The monomer–dimer gas on the stacked kagome lattice with two types of bond

The infinite stacked kagome lattice has sites A, B and C in each cell (r₁,r₂,r₃). With a bare letter meaning cell 0, the bonds of type 1 are the translates of A–B, A–B(−1,0,0), A–C, A–C(0,−1,0), B–C and B–C(1,−1,0); those of type 2 are the translates of A–A(0,0,1), B–B(0,0,1) and C–C(0,0,1). Dimers cover bonds, no two sharing a site, with activity 2z on type 1 and z on type 2, where z = 1. Bound the pressure p = lim (ln Z)/N per site.

Bounds are rounded outwards (lower ones down, upper ones up). Gaps and percentages come from the printed numbers.

By Heilmann–Lieb the matching polynomial's roots are real, with squares x ≤ 4×9 = 36, as a path continues along bonds of total weight at most 9. So p is the mean of g(x) = ½ ln(1 + x), whose derivatives alternate in sign. By Godsil, ⟨xᵏ⟩ counts closed walks of length 2k on the tree of self-avoiding paths, each outward step weighted by its activity over z.

From any site, the paths of 1, 2, … steps weigh 10, 82, 642, 5026, 38946, and the closed walks of 2, 4, … steps 10, 10² + 4×2×8 + 2×9 = 182, 10³ + 2×10×82 + 4×2×8² + 2×9² + 642 = 3956, then 93894 and 2349820.
With two rings of 3 bonds per cell, of total weight 16, the mean first departs from that on the tree of all non-reversing paths at k = 3: 3988 − 6×16/3 = 3956.

For k = 0, 1, …, the moments mₖ = ⟨xᵏ⟩ begin 1, 10, 182, 3956, 93894, 2349820, 60934012, 1620903784. The means of (36 − x)xᵏ begin 26, 178, 2596, 48522, 1030364, 23659508.

A Gauss, Radau or Lobatto rule replaces the spectrum by a few weighted nodes with the same moments up to order K, fixing none, one or both ends of x's range as nodes. The others are the roots of a polynomial that is orthogonal under the weight which vanishes at those ends. The rule integrates a Hermite interpolant of g, whose remainder has one sign, so rules with a node at 0 give lower bounds and the others upper bounds.
K = 1: Lobatto gives (13/18) g(0) + (5/18) g(36), so p ≥ 0.501.
   Gauss gives g(10), so p ≤ 1.199.
K = 2: Radau gives (41/91) g(0) + (50/91) g(91/5), so p ≥ 0.811.
   Radau gives (338/379) g(89/13) + (41/379) g(36) ≈ 0.919 + 0.195, so p ≤ 1.114.
K = 3: Lobatto gives 0.3832 g(0) + 0.569905 g(1298/89) + 0.04690 g(36) ≈ 0 + 0.7826 + 0.0847, so p ≥ 0.867.
   Gauss, from the roots of 41x² − 1068x + 3218, gives 0.6584 g(3.477) + 0.3416 g(22.57) ≈ 0.4935 + 0.5397, so p ≤ 1.034.
K = 4: Radau, from the roots of 1609x² − 54737x + 359693, gives 0.29236 g(0) + 0.47938 g(8.899) + 0.22826 g(25.12) ≈ 0 + 0.549 + 0.372, so p ≥ 0.921.
   Radau, from the roots of 1279x² − 28553x + 67775, gives 0.5895 g(2.700) + 0.38894 g(19.624) + 0.02154 g(36) ≈ 0.386 + 0.589 + 0.039, so p ≤ 1.014.
K = 5: Lobatto, from the roots of 94885x² − 2872084x + 16022023, gives 0.2629 g(0) + 0.45144 g(7.376) + 0.27557 g(22.89) + 0.010040 g(36) ≈ 0 + 0.480 + 0.437 + 0.018, so p ≥ 0.935.
   Gauss, from the roots of 105161x³ − 4397118x² + 44858857x − 64330010, gives 0.4753 g(1.708) + 0.3628 g(13.42) + 0.1619 g(26.69) ≈ 0.237 + 0.484 + 0.269, so p ≤ 0.990.

Gaps are relative to the last row's midpoint, p ≈ 0.966, and K = 9 is skipped.
K | p ≥ | p ≤ | gap/p
6 | 0.950 | 0.984 | 3.5%
7 | 0.954 | 0.976 | 2.3%
8 | 0.960 | 0.973 | 1.3%
10 | 0.9637 | 0.9688 | 0.53%
11 | 0.9643 | 0.9676 | 0.34%
These rules and 11 exact moments took 2 s. The Mayer series begins 5 − 91/2 + 1978/3 − 46947/4 ≈ −11118, with growing terms. Over a range of z, K = 8 gives:
z | p ≥ | p ≤
1/4 | 0.51342 | 0.51394
1/2 | 0.7218 | 0.7251
1 | 0.960 | 0.973
2 | 1.219 | 1.253
4 | 1.491 | 1.558
10 | 1.861 | 1.987

The covered share of the sites is ρ = ⟨zx/(1 + zx)⟩. Its derivatives in x alternate too, and the rules without the top node are Padé approximants. These are the first few.
ρ ≤ 10z/(1 + 10z) ≤ 0.9091
ρ ≥ 50z/(5 + 91z) ≥ 0.5208
ρ ≤ (410z + 3218z²)/(41 + 1068z + 3218z²) ≤ 0.8385
ρ ≥ (16090z + 254532z²)/(1609 + 54737z + 359693z²) ≥ 0.6504
ρ ≤ (1051610z + 24831878z² + 64330010z³)/(105161 + 4397118z + 44858857z² + 64330010z³) ≤ 0.7935
K = 11 gives 0.734 ≤ ρ ≤ 0.749. The Bethe approximation, which ignores rings, gives p ≈ 0.9698, and that lies 0.23% of p above the upper bound.